Ising model on the three-layer fcc(111) film, with J₁, J₁′, J₁″, J₃″ and h

The infinite three-layer fcc(111) film consists of the integer points (x, y, z) with x − y ≡ z mod 3 and z = 0, 2 (type A) or 1 (type B), with metric R² = x² + xy + y² + 2z². Each site has a spin σ = ±1, and H = Σ J σᵢσⱼ − Σ h σᵢ, counting each pair once, with couplings labelled by symmetry class.

class | R² | example | pairs per site
1 | 3 | (0,0,0) to (1,1,0), A–A | 2
1′ | 3 | (0,0,0) to (1,0,1), A–B | 2
1″ | 3 | (1,0,1) to (0,2,1), B–B | 1
3″ | 9 | (0,0,0) to (0,1,2), A–A, Δz = ±2 | 1

Bound the ground-state energy per site, E₀, for (J₁, J₁′, J₁″, J₃″, h) = (4, 4, 1, 2, 13), (3, 2, 1, −2, 5), (4, −2, 4, −2, 3) and (3, −3, 2, 2, 6).

With spatial averages M = ⟨σ⟩ and C = ⟨σᵢσⱼ⟩, the energy per site is E = 2J₁C₁ + 2J₁′C₁′ + J₁″C₁″ + J₃″C₃″ − (2/3)hM_A − (1/3)hM_B. An inequality that holds in every state of a small cluster can be averaged over all the cluster's symmetry images. That makes it a linear constraint on these moments in any configuration, periodic or not. Below, a, b, c, … are the values on a cluster's sites, in order, and brackets give the classes of their pairs. Each step adds a constraint that the last optimum violates, and minimizes E again. The steps were picked from a wider search, with the final certificate known.

For (4, 4, 1, 2, 13), E = −(26/3)M_A − (13/3)M_B + 8C₁ + 8C₁′ + C₁″ + 2C₃″. Term by term, E ≥ −32 at the moments (M_A, M_B, C₁, C₁′, C₁″, C₃″) = (1, 1, −1, −1, −1, −1).
On the pair a (0,0,0), b (1,1,0) [types AA; in class 1], L₁ = ⟨(1−a)(1−b)⟩ = 1 − 2M_A + C₁ ≥ 0. It was −2 at the last optimum; now linear programming gives E ≥ −70/3 at (0, 1, −1, −1, −1, −1).
On (0,0,0), (1,0,1) [types AB; in class 1′], L₂ = ⟨(1−a)(1−b)⟩ = 1 − M_A − M_B + C₁′ ≥ 0. It was −1; now E ≥ −19 at (0, 0, −1, −1, −1, −1).
On the equilateral triangle a (2,−1,0), b (0,0,0), c (1,1,0) [types AAA; all pairs in class 1], ⟨(a+b+c)²⟩ = 3 + 6C₁ ≥ 1, as the sum is odd, so L₃ = 1 + 3C₁ ≥ 0. It was −2; now E ≥ −136/9 at (1/3, −1/3, −1/3, −1, −1, −1).
On (0,0,0), (0,1,2) [types AA; in class 3″], L₄ = ⟨(1−a)(1−b)⟩ = 1 − 2M_A + C₃″ ≥ 0. It was −2/3; now E ≥ −124/9 at (1/3, −1/3, −1/3, −1, −1, −1/3).
On the rhombus a (0,0,0), b (1,0,1), c (−1,1,1), d (0,1,2) [types ABBA; ab, ac, bd, cd in class 1′; bc in 1″; ad in 3″], ⟨(a+b+c+d−1)²⟩ = 5 − 4M_A − 4M_B + 8C₁′ + 2C₁″ + 2C₃″ ≥ 1, so L₅ = 2 − 2M_A − 2M_B + 4C₁′ + C₁″ + C₃″ ≥ 0. It was −10/3; now E ≥ −28/3 at (1/3, 1/3, −1/3, −1/3, 1, −1/3).
On the regular tetrahedron a (2,−1,0), b (0,0,0), c (1,1,0), d (1,0,1) [types AAAB; ab, ac, bc in 1; ad, bd, cd in 1′], ⟨(a+b+c+d−1)²⟩ = 5 − 6M_A − 2M_B + 6C₁ + 6C₁′ ≥ 1, so L₆ = 2 − 3M_A − M_B + 3C₁ + 3C₁′ ≥ 0. It was −4/3; now E ≥ −74/9 at (1/3, 1, −1/3, 1/3, −1/3, −1/3).
On (1,0,1), (0,2,1) [types BB; in class 1″], L₇ = ⟨(1−a)(1−b)⟩ = 1 − 2M_B + C₁″ ≥ 0. It was −4/3; now E ≥ −8 at (0, 1, −1/3, 0, 1, −1).
On the tetrahedron a (0,0,0), b (1,1,0), c (−1,2,0), d (0,1,2) [types AAAA; ab, ac, bc in 1; ad, bd, cd in 3″], ⟨(a+b+c+d−1)²⟩ = 5 − 8M_A + 6C₁ + 6C₃″ ≥ 1, so L₈ = 2 − 4M_A + 3C₁ + 3C₃″ ≥ 0. It was −2; now E ≥ −106/15 at (−1/5, 1, −1/3, −1/5, 1, −3/5).
On the tetrahedron a (0,0,0), b (1,1,0), c (1,0,1), d (0,1,2) [types AABA; ab in 1; ac, bc, cd in 1′; ad, bd in 3″], ⟨(a+b+c+d−1)²⟩ = 5 − 6M_A − 2M_B + 2C₁ + 6C₁′ + 4C₃″ ≥ 1, so L₉ = 2 − 3M_A − M_B + C₁ + 3C₁′ + 2C₃″ ≥ 0. It was −8/15; now E ≥ −41/6 at (0, 1/2, −1/3, −1/6, 0, −1/3).
The certificate is E + 41/6 = (1/3)L₃ + (1/4)L₅ + (91/48)L₆ + (3/4)L₇ + (7/24)L₈ + (7/16)L₉, in which no term is negative. From above, a search of periodic cells suggests σ = −1 only at (0,0,0), (3,0,0), (1,0,1), (2,0,2), (1,2,2), with periods (2,2,0), (−2,4,0) (12-site cell). Per cell 16 of 24, 14 of 24, 6 of 12 and 8 of 12 pairs are antiparallel, which matches the optimum, so E₀ = −41/6.
Relative to the ordering energy (a uniformly random configuration’s energy minus this one’s), 41/6, the gap went 368%, 241%, 178%, 121%, 102%, 37%, 20%, 17%, 3.4%, 0, and dropping one constraint reopens it to 9.8% (L₃), 2.4% (L₅), 33% (L₆), 14% (L₇), 5.7% (L₈) or 3.4% (L₉). For general couplings the multipliers are (2J₁ + J₁′ + J₃″ − h)/3 on L₃, (2J₁′ + 6J₁″ − h)/4 on L₅, (13h − 6J₁′ − 6J₁″ − 24J₃″)/48 on L₆, (h − 2J₁′ − 2J₁″)/4 on L₇, (18J₁″ + h − 6J₁′)/24 on L₈ and (2J₁′ − 30J₁″ + 8J₃″ + h)/16 on L₉. Varying h alone, the proof holds for 10 ≤ h ≤ 14. Below 10 the structure is beaten by σ = −1 only where x + y ≡ 0 mod 2 (6-site cell), with moments (0, 0, −1/3, −1/3, −1/3, −1/3). Above 14 it is beaten by σ = −1 only at (0,0,0), (0,2,1), (2,0,2), with periods (2,2,0), (−2,4,0) (12-site cell), with moments (1/2, 1/2, 0, 0, 0, 0).

For (3, 2, 1, −2, 5), E = −(10/3)M_A − (5/3)M_B + 6C₁ + 4C₁′ + C₁″ − 2C₃″. With L₁ to L₉, E ≥ −59/9 at (−1/3, 0, −1/3, −2/3, −1, 1).
On (0,0,0), (1,1,0), (1,0,1) [types AAB; ab in 1; ac, bc in 1′], (a+b+c)² ≥ 1 gives L₁₀ = 1 + C₁ + 2C₁′ ≥ 0. It was −2/3; now E ≥ −19/3 at (0, 0, −1/3, −1/3, −1, 1).
On (0,0,0), (1,1,0), (0,1,2) [types AAA; ab in 1; ac, bc in 3″], (a+b−c)² ≥ 1 gives L₁₁ = 1 + C₁ − 2C₃″ ≥ 0. It was −4/3; now E ≥ −5 at (0, 0, −1/3, −1/3, −1, 1/3).
On (1,0,1), (2,1,1), (0,2,1) [types BBB; all pairs in class 1″], (a+b+c)² ≥ 1 gives L₁₂ = 1 + 3C₁″ ≥ 0. It was −2; now E ≥ −122/27 at (−1/9, 1/3, −1/3, −1/3, −1/3, 1/3).
On the regular tetrahedron a (0,0,0), b (0,−1,1), c (1,0,1), d (−1,1,1) [types ABBB; ab, ac, ad in 1′; bc, bd, cd in 1″], ⟨(a+b+c+d−1)²⟩ = 5 − 2M_A − 6M_B + 6C₁′ + 6C₁″ ≥ 1, so L₁₃ = 2 − M_A − 3M_B + 3C₁′ + 3C₁″ ≥ 0. It was −8/9; now E ≥ −13/3 at (0, 0, −1/3, −1/3, −1/3, 1/3).
The certificate is E + 13/3 = (7/12)L₃ + (25/24)L₆ + (1/8)L₁₀ + L₁₁ + (1/8)L₁₂ + (5/24)L₁₃. Take σ = −1 only where y + 2z ≡ 0, 1 mod 4 (12-site cell). Per cell 16 of 24, 16 of 24, 8 of 12 and 4 of 12 pairs are antiparallel, which matches the optimum, so E₀ = −13/3.
Relative to the ordering energy, 13/3, the gap went 51%, 46%, 15%, 4.3%, 0, and dropping one constraint reopens it to 25% (L₃), 25% (L₆), 3.8% (L₁₀), 31% (L₁₁), 5.8% (L₁₂) or 4.3% (L₁₃). For general couplings the multipliers are (8J₁ − 4J₁′ + 2J₃″ − h)/12 on L₃, 5h/24 on L₆, (8J₁′ − 3h)/8 on L₁₀, −J₃″/2 on L₁₁, (8J₁″ − h)/24 on L₁₂ and h/24 on L₁₃. Varying h alone, the proof holds for 0 ≤ h ≤ 16/3.

For (4, −2, 4, −2, 3), E = −2M_A − M_B + 8C₁ − 4C₁′ + 4C₁″ − 2C₃″. With L₁ to L₁₃, E ≥ −29/3 at (1/3, 1/3, −1/3, 1, −1/3, 1/3).
On (0,0,0), (0,−1,1), (1,0,1) [types ABB; ab, ac in 1′; bc in 1″], (b+c−a)² ≥ 1 gives L₁₄ = 1 − 2C₁′ + C₁″ ≥ 0. It was −4/3; now E ≥ −7 at (1/3, 1/3, −1/3, 1/3, −1/3, 1/3).
On the sites of L₆, ⟨(a+b+c−d−1)²⟩ = 5 − 6M_A + 2M_B + 6C₁ − 6C₁′ ≥ 1, so L₁₅ = 2 − 3M_A + M_B + 3C₁ − 3C₁′ ≥ 0. It was −2/3; now E ≥ −59/9 at (1/9, 1/3, −1/3, 1/3, −1/3, 1/3).
On the sites of L₁₃, ⟨(b+c+d−a−1)²⟩ = 5 + 2M_A − 6M_B − 6C₁′ + 6C₁″ ≥ 1, so L₁₆ = 2 + M_A − 3M_B − 3C₁′ + 3C₁″ ≥ 0. It was −8/9; now E ≥ −55/9 at (1/3, 1/3, −1/3, 1/9, −1/3, 1/3).
On the sites of L₈, ⟨(a+b+c−d−1)²⟩ = 5 − 4M_A + 6C₁ − 6C₃″ ≥ 1, so L₁₇ = 2 − 2M_A + 3C₁ − 3C₃″ ≥ 0. It was −2/3; now E ≥ −6 at (0, 0, −1/3, 1/3, −1/3, 1/3).
The certificate is E + 6 = (13/8)L₃ + (5/8)L₁₂ + (3/4)L₁₄ + (3/8)L₁₅ + (11/24)L₁₆ + (2/3)L₁₇. Take σ = −1 only where y ≡ 0, 1 mod 4 (12-site cell). Per cell 16 of 24, 8 of 24, 8 of 12 and 4 of 12 pairs are antiparallel, which matches the optimum, so E₀ = −6.
Relative to the ordering energy, 6, the gap went 61%, 17%, 9.3%, 1.9%, 0, and dropping one constraint reopens it to 50% (L₃), 18% (L₁₂), 5.6% (L₁₅), 6.8% (L₁₆) or 1.9% (L₁₇). Dropping just L₁₄ costs nothing. As C₃″ = 1/3 + (1/12)L₃ + (1/12)L₁₂ − (1/2)L₁₄ + (1/4)L₁₅ + (1/12)L₁₆ − (1/3)L₁₇, any configuration within ε of E₀ has 1/3 − (2/3)ε ≤ C₃″ ≤ 1/3 + (2/3)ε.

For (3, −3, 2, 2, 6), E = −4M_A − 2M_B + 6C₁ − 6C₁′ + 2C₁″ + 2C₃″. With L₁ to L₁₇, E ≥ −7 at (−1/2, 1/2, −1/3, 1, 1, −1).
On the sites of L₁₀, (a+b−c)² ≥ 1 gives L₁₈ = 1 + C₁ − 2C₁′ ≥ 0. It was −4/3; now E ≥ −86/15 at (1/5, 3/5, −1/3, 1/3, 1/5, −1/15).
The certificate is E + 86/15 = (4/15)L₃ + (3/5)L₇ + (2/3)L₈ + (3/5)L₁₅ + (7/15)L₁₆ + (7/5)L₁₈. Take σ = −1 only where 4x − y ≡ 0, 1, 2, 5, 12 mod 15 (15-site cell). Per cell 20 of 30, 10 of 30, 6 of 15 and 8 of 15 pairs are antiparallel, which matches the optimum, so E₀ = −86/15.
Relative to the ordering energy, 86/15, the gap went 22%, 0, and dropping one constraint reopens it to 4.7% (L₃), 4.7% (L₇), 19% (L₈), 4.7% (L₁₅), 7.2% (L₁₆) or 22% (L₁₈). The simpler choice of σ = −1 only where x + y + z ≡ 0 mod 2 (6-site cell) has moments (0, 0, −1/3, 1/3, −1/3, −1/3), so the certificate's nonzero term is L₇ = 2/3, and it lies (3/5)·(2/3) = 2/5 above the lower bound.

The searches whose results were kept took 0.7 s.